An electron on a dipole of charges ±1 at a separation of 3 in a magnetic field of 0.8: a two-sided bound from Temple's inequality, and the terms that raise the lower bound

An electron moves around two fixed point charges on the z axis: A, of charge 1, at z = −1.5, and B, of charge −1, at z = 1.5. Its distances are a from A, b from B and ρ from the axis. A magnetic field of strength 0.8 is parallel to z. In the symmetric gauge, and with spin left out, it adds 0.8²/8 times the squared distance from the axis. E is the lowest level with angular momentum 0 about the z axis. In atomic units, without the constant Coulomb energy between A and B,
  H = −∇²/2 + V, with V = −1/a + 1/b + 2ρ²/25.
The task is to bound E from both sides, without a basis set. Proved bounds are rounded outwards at each step, starting from unrounded values. The window and the final percentages come from the printed energies, and a number after “at most” is rounded up.

Use the prolate spheroidal coordinates λ = (a + b)/3 and μ = (a − b)/3, and let p = λ² − μ², so that λ ≥ 1, −1 ≤ μ ≤ 1 and V = 9(1 − μ²)(λ² − 1)/50 + 4μ/(3p). The lowest state is unique and has no nodes, so it is a function of λ and μ. With Δ = ∇²,
  |∇λ|² = 4(λ² − 1)/(9p), |∇μ|² = 4(1 − μ²)/(9p), ∇λ·∇μ = 0, Δλ = 8λ/(9p), Δμ = −8μ/(9p).

Let E₁ be the next level among states of this form, or the start of their continuum if there is none. On these states (H − E)(H − E₁) ≥ 0, as no level lies between. For a trial state with mean ⟨H⟩ < E₁ and variance σ² = ⟨H²⟩ − ⟨H⟩², that gives
  ⟨H⟩ − σ²/(E₁ − ⟨H⟩) ≤ E ≤ ⟨H⟩ (Temple's inequality).
E₁ may be replaced by a proved lower bound that is still above ⟨H⟩, but not by a variational estimate, which is too high. So first bound E₁ from below.

Leaving out the nonnegative term 1/b can only lower each level. Share the kinetic energy between K = −κ∇²/2 − 1/a and L = −η²∇²/2 + 2ρ²/25, with κ + η² = 1.
Take K first. This is hydrogen-like, with levels −1/(2κn²), and among all states with this angular momentum about the axis there is one with n = 1 below those with n = 2. So its two lowest levels are at least K₀ = −1/(2κ) and K₁ = −1/(8κ).
Now take L. This is an oscillator with frequencies 0.4η across the axis and 0 along it. Motion along the axis is free, so the spectrum is continuous from its lowest point. So its two lowest levels are at least L₀ = 0.4η and L₁ = 0.4η.
By Weyl's inequality, E₁ is at least K₁ + L₀ and at least K₀ + L₁. Scan η from 0 to 0.95 in steps of 0.05. Some of the results, including the best, are:
  η | K₁ + L₀ | K₀ + L₁
  0 | −0.125 | −0.500
  0.3 | −0.018 | −0.430
  0.6 | 0.044 | −0.542
  0.9 | −0.298 | −2.272
The best is η = 0.6, which proves E₁ ≥ 0.044.

So use E₁ ≥ 0.044. Now take ψ = P exp(−S). For any function g,
  H(g exp(−S)) = (Wg + ∇S·∇g − Δg/2) exp(−S), with W = V + ΔS/2 − |∇S|²/2.
The variance is the mean square of Hψ/ψ − ⟨H⟩, the deviation of the local energy. Each round shows how much of it lies in a few regions, but chooses its term by scanning a fixed list of 19 terms for P and 5 for S, with S limited to three terms in all. A constant in a denominator is tried at two values, and the better is used. Terms are ranked by the lower bound that they give. The best term, one of the next four, the one with the lowest ⟨H⟩ and a few drawn at random are shortlisted and optimized more thoroughly, and the best of them is kept. A large variational calculation, which is no part of the proof, is done first to set the regions and the constants, to measure gains and to judge when to stop.
The tables below are only computed. Those of the shortlists use unrounded values, and leave out near-ties with the best. For each state that is kept, P is optimized again after S is rounded, and ⟨H⟩ and σ² are enclosed by quadrature with rigorous error bounds.

Start with S = 1.6λ + 1.75μ and P = 1.
Then ⟨H⟩ ≈ −0.03584 and σ² ≤ 0.0370. Temple's correction is at most 0.0370/0.0798 ≤ 0.464, which proves −0.500 ≤ E ≤ −0.0358.

Round 1. Of five regions, which may overlap, those with the most variance are:
  region | probability | share of σ² | mean deviation there
  a < 0.5 | 10% | 23% | 0.13
  λ > 2.26 | 9% | 43% | 0.17
  μ > −0.3 | 12% | 32% | 0.17
With S = αλ + βμ, some shortlisted terms for P have these values of ∇S·∇g − Δg/2:
  g = λμ²: (4λ(2μ² − 1) + 8βλ(μ − μ³) + 4αμ²(λ² − 1))/(9p)
  g = λμ: (4αμ(λ² − 1) + 4βλ(1 − μ²))/(9p)
  g = μ⁴: (8(5μ⁴ − 3μ²) + 16β(μ³ − μ⁵))/(9p)
With all the parameters optimized again for each shortlisted term:
  term | its coefficient | ⟨H⟩ | σ² | lower bound
  λμ² in P | no gain (meaning under about 1% of what is left to gain)
  μ³ in S | −0.19 | −0.0405 | 0.0286 | −0.378
  λμ in P | −0.85 | −0.0485 | 0.0141 | −0.201
  (1 − μ²)(λ² − 1) in S | 0.20 | −0.0548 | 0.00787 | −0.134
  μ⁴ in S | 0.13 | −0.0404 | 0.0281 | −0.373
  μ⁴ in P | −0.11 | −0.0403 | 0.0283 | −0.375
Keep (1 − μ²)(λ² − 1) in S. Rounded, S = 1.28λ + 1.76μ + 0.2(1 − μ²)(λ² − 1) and P = 1.
Then ⟨H⟩ ≈ −0.05465 and σ² ≤ 0.00789. Temple's correction is at most 0.00789/0.0986 ≤ 0.0801, which proves −0.1348 ≤ E ≤ −0.0546.

Round 2. Of five regions, which may overlap, those with the most variance are:
  region | probability | share of σ² | mean deviation there
  b < 1 | under 0.5% | 32% | 0.9
  λ > 2.26 | 10% | 10% | 0.050
  μ > −0.3 | 9% | 59% | 0.12
With S = αλ + βμ + γ(1 − μ²)(λ² − 1), some shortlisted terms for P have these values of ∇S·∇g − Δg/2:
  g = λμ⁴: (12λ(3μ⁴ − 2μ²) + 16βλ(μ³ − μ⁵) + 24γλ(λ² − 1)(μ⁶ − μ⁴) + 4αμ⁴(λ² − 1))/(9p)
  g = λμ²: (4λ(2μ² − 1) + 8βλ(μ − μ³) + 8γλ(λ² − 1)(μ⁴ − μ²) + 4αμ²(λ² − 1))/(9p)
  g = μ²: (4(3μ² − 1) + 8β(μ − μ³) + 16γ(λ² − 1)(μ⁴ − μ²))/(9p)
With all the parameters optimized again for each shortlisted term:
  term | its coefficient | ⟨H⟩ | σ² | lower bound
  λμ⁴ in P | −0.076 | −0.05745 | 0.00356 | −0.0925
  (1 − μ²)(λ² − 1)/λ in P | 0.22 | −0.05591 | 0.00641 | −0.1201
  λμ² in P | −0.19 | −0.05844 | 0.00132 | −0.0713
  μ² in P | −0.20 | −0.05823 | 0.00197 | −0.0775
Keep λμ² in P. Rounded, S = 1.1λ + 2.07μ + 0.27(1 − μ²)(λ² − 1) and P = 1 − 0.19λμ².
Then ⟨H⟩ ≈ −0.05840 and σ² ≤ 0.00135. Temple's correction is at most 0.00135/0.102 ≤ 0.0133, which proves −0.0718 ≤ E ≤ −0.0584.

Round 3. Of five regions, which may overlap, those with the most variance are:
  region | probability | share of σ² | mean deviation there
  b < 1 | under 0.5% | 23% | 0.35
  λ > 2.26 | 8% | 25% | −0.006
  μ > −0.3 | 8% | 50% | 0.011
With S = αλ + βμ + γ(1 − μ²)(λ² − 1), some shortlisted terms for P have these values of ∇S·∇g − Δg/2:
  g = λ²μ²: (−4λ² + 4μ² − 8αλμ² + 8βλ²μ + 8αλ³μ² − 8βλ²μ³)/(9p)
  g = μ: (4β(1 − μ²) + 8γ(λ² − 1)(μ³ − μ) + 4μ)/(9p)
  g = λ²: (4(1 − 3λ²) + 8α(λ³ − λ) − 16γ(λ² − λ⁴ − λ²μ² + λ⁴μ²))/(9p)
  g = λμ: (4αμ(λ² − 1) + 4βλ(1 − μ²))/(9p)
With all the parameters optimized again for each shortlisted term:
  term | its coefficient | ⟨H⟩ | σ² | lower bound
  λ²μ² in P | 0.016 | −0.05864 | 0.00118 | −0.0701
  μ in P | −0.41 | −0.05867 | 7.36×10⁻⁴ | −0.0658
  λ² in P | 0.011 | −0.05861 | 0.00122 | −0.0705
  1/(5 + λ − μ) in P | −3.5 | −0.05863 | 8.97×10⁻⁴ | −0.0674
  λμ in P | −0.20 | −0.05880 | 8.83×10⁻⁴ | −0.0674
Keep μ in P, although λμ in P gives a lower ⟨H⟩. Rounded, S = 1.11λ + 1.7μ + 0.27(1 − μ²)(λ² − 1) and P = 1 − 0.26λμ² − 0.42μ.
Then ⟨H⟩ ≈ −0.058679 and σ² ≤ 7.36×10⁻⁴. Temple's correction is at most 7.36×10⁻⁴/0.102 ≤ 0.00722, which proves −0.06590 ≤ E ≤ −0.05867.

Round 4. Of five regions, which may overlap, those with the most variance are:
  region | probability | share of σ² | mean deviation there
  λ > 2.26 | 8% | 33% | −0.011
  μ < −0.98 | 6% | 22% | 0.007
  μ > −0.3 | 8% | 28% | 0.019
With S = αλ + βμ + γ(1 − μ²)(λ² − 1), some shortlisted terms for P have these values of ∇S·∇g − Δg/2:
  g = λ³: (12(λ − 2λ³) + 12α(λ⁴ − λ²) − 24γ(λ³ − λ⁵ − λ³μ² + λ⁵μ²))/(9p)
With all the parameters optimized again for each shortlisted term:
  term | its coefficient | ⟨H⟩ | σ² | lower bound
  λμ in P | −0.095 | −0.05888 | 6.07×10⁻⁴ | −0.0648
  λ²μ² in P | 0.020 | −0.05888 | 6.18×10⁻⁴ | −0.0649
  λ(1 − μ²)(λ² − 1) in P | −0.015 | −0.05874 | 5.17×10⁻⁴ | −0.0638
  λ² in P | 0.013 | −0.05884 | 6.72×10⁻⁴ | −0.0654
  (1 − μ²)(λ² − 1)/λ in P | 0.073 | −0.05868 | 6.48×10⁻⁴ | −0.0650
  λ³ in P | 0.0013 | −0.05876 | 7.15×10⁻⁴ | −0.0657
Keep λ(1 − μ²)(λ² − 1) in P, although λμ in P gives a lower ⟨H⟩. Rounded, S = 1.15λ + 1.62μ + 0.22(1 − μ²)(λ² − 1) and P = 1 − 0.24λμ² − 0.48μ − 0.016λ(1 − μ²)(λ² − 1).
Then ⟨H⟩ ≈ −0.058685 and σ² ≤ 5.35×10⁻⁴. Temple's correction is at most 5.35×10⁻⁴/0.102 ≤ 0.00525, which proves −0.06394 ≤ E ≤ −0.05868.

Round 5. Of five regions, which may overlap, those with the most variance are:
  region | probability | share of σ² | mean deviation there
  λ > 2.26 | 8% | 27% | −0.020
  μ < −0.98 | 6% | 13% | 0.007
  μ > −0.3 | 8% | 45% | 0.031
With S = αλ + βμ + γ(1 − μ²)(λ² − 1), some shortlisted terms for P have these values of ∇S·∇g − Δg/2:
  g = μ²/λ: (4(4μ² − 1)/λ − 4μ²(λ² − 1)/λ³ + 8β(μ − μ³)/λ + 24γ(λ² − 1)(μ⁴ − μ²)/λ − 4αμ²(λ² − 1)/λ²)/(9p)
  g = 1/λ²: (12/λ⁴ + 8α/λ³ − 4/λ² + 16γ/λ² − 8α/λ − 16γ − 16γμ²/λ² + 16γμ²)/(9p)
With all the parameters optimized again for each shortlisted term:
  term | its coefficient | ⟨H⟩ | σ² | lower bound
  λμ in P | −0.15 | −0.059031 | 2.86×10⁻⁴ | −0.06181
  μ²/λ in P | no gain
  1/λ² in P | 0.050 | −0.058835 | 4.09×10⁻⁴ | −0.06281
Keep λμ in P. Rounded, S = 1.25λ + 1.7μ + 0.2(1 − μ²)(λ² − 1) and P = 1 − 0.256λμ² − 0.27μ − 0.018λ(1 − μ²)(λ² − 1) − 0.145λμ.
Then ⟨H⟩ ≈ −0.059027 and σ² ≤ 2.92×10⁻⁴. Temple's correction is at most 2.92×10⁻⁴/0.103 ≤ 0.00284, which proves −0.06187 ≤ E ≤ −0.05902.

Round 6. Of five regions, which may overlap, those with the most variance are:
  region | probability | share of σ² | mean deviation there
  a < 0.5 | 10% | 21% | 0.012
  λ > 2.26 | 9% | 23% | −0.001
  μ > −0.3 | 8% | 41% | 0.009
With S = αλ + βμ + γ(1 − μ²)(λ² − 1), some shortlisted terms for P have these values of ∇S·∇g − Δg/2:
  g = μ³: (12(2μ³ − μ) + 12β(μ² − μ⁴) + 24γ(λ² − 1)(μ⁵ − μ³))/(9p)
  g = μ⁶: (12(7μ⁶ − 5μ⁴) + 24β(μ⁵ − μ⁷) + 48γ(λ² − 1)(μ⁸ − μ⁶))/(9p)
  g = 1/(1 + λ): (−4α(λ² − 1)/(1 + λ)² + 4λ/(1 + λ)² − 8γλ(1 − μ²)(λ² − 1)/(1 + λ)² − 4(λ² − 1)/(1 + λ)³)/(9p)
With all the parameters optimized again for each shortlisted term:
  term | its coefficient | ⟨H⟩ | σ² | lower bound
  (1 − μ²)(λ² − 1)/λ in P | 0.050 | −0.059040 | 2.55×10⁻⁴ | −0.06152
  μ³ in P | −0.12 | −0.059085 | 1.44×10⁻⁴ | −0.06048
  μ⁶ in P | 0.014 | −0.059045 | 2.40×10⁻⁴ | −0.06138
  1/(1 + λ) in P | 0.20 | −0.059036 | 2.77×10⁻⁴ | −0.06173
  μ²/λ in P | 0.066 | −0.059033 | 2.36×10⁻⁴ | −0.06132
Keep μ³ in P. Rounded, S = 1.24λ + 2.2μ + 0.23(1 − μ²)(λ² − 1) and P = 1 − 0.345λμ² + 0.35μ − 0.013λ(1 − μ²)(λ² − 1) − 0.27λμ − 0.128μ³.
Then ⟨H⟩ ≈ −0.059093 and σ² ≤ 1.46×10⁻⁴. Temple's correction is at most 1.46×10⁻⁴/0.103 ≤ 0.00142, which proves −0.06052 ≤ E ≤ −0.05909.

Round 7. Of five regions, which may overlap, those with the most variance are:
  region | probability | share of σ² | mean deviation there
  b < 1 | under 0.5% | 27% | 0.08
  λ > 2.26 | 9% | 24% | −0.004
  μ > −0.3 | 7% | 54% | −0.004
With S = αλ + βμ + γ(1 − μ²)(λ² − 1), some shortlisted terms for P have these values of ∇S·∇g − Δg/2:
  g = μ⁴: (8(5μ⁴ − 3μ²) + 16β(μ³ − μ⁵) + 32γ(λ² − 1)(μ⁶ − μ⁴))/(9p)
  g = λ: (4α(λ² − 1) − 4λ + 8γλ(1 − μ²)(λ² − 1))/(9p)
With all the parameters optimized again for each shortlisted term:
  term | its coefficient | ⟨H⟩ | σ² | lower bound
  μ² in P | −0.075 | −0.059101 | 1.18×10⁻⁴ | −0.06025
  λ² in P | 0.016 | −0.059110 | 9.07×10⁻⁵ | −0.05999
  μ⁴ in P | −0.075 | −0.059125 | 9.82×10⁻⁵ | −0.06008
  λ in P | 0.14 | −0.059117 | 9.84×10⁻⁵ | −0.06007
Keep λ² in P, although μ⁴ in P gives a lower ⟨H⟩. Rounded, S = 1.2λ + 2.12μ + 0.247(1 − μ²)(λ² − 1) and P = 1 − 0.362λμ² + 0.21μ − 0.016λ(1 − μ²)(λ² − 1) − 0.21λμ − 0.12μ³ + 0.0154λ².
Then ⟨H⟩ ≈ −0.0591070 and σ² ≤ 9.32×10⁻⁵. Temple's correction is at most 9.32×10⁻⁵/0.103 ≤ 9.05×10⁻⁴, which proves −0.060013 ≤ E ≤ −0.059107.
Only seven rounds were planned, so stop here.

The window is 9.1×10⁻⁴ wide, at most 0.20% of the binding energy below the continuum at 0.4. The large variational calculation gives E ≈ −0.059163 and E₁ ≤ 0.365 (computed). So 94% of the window lies below E, and a better bound on E₁ could cut Temple's correction by at most 76%.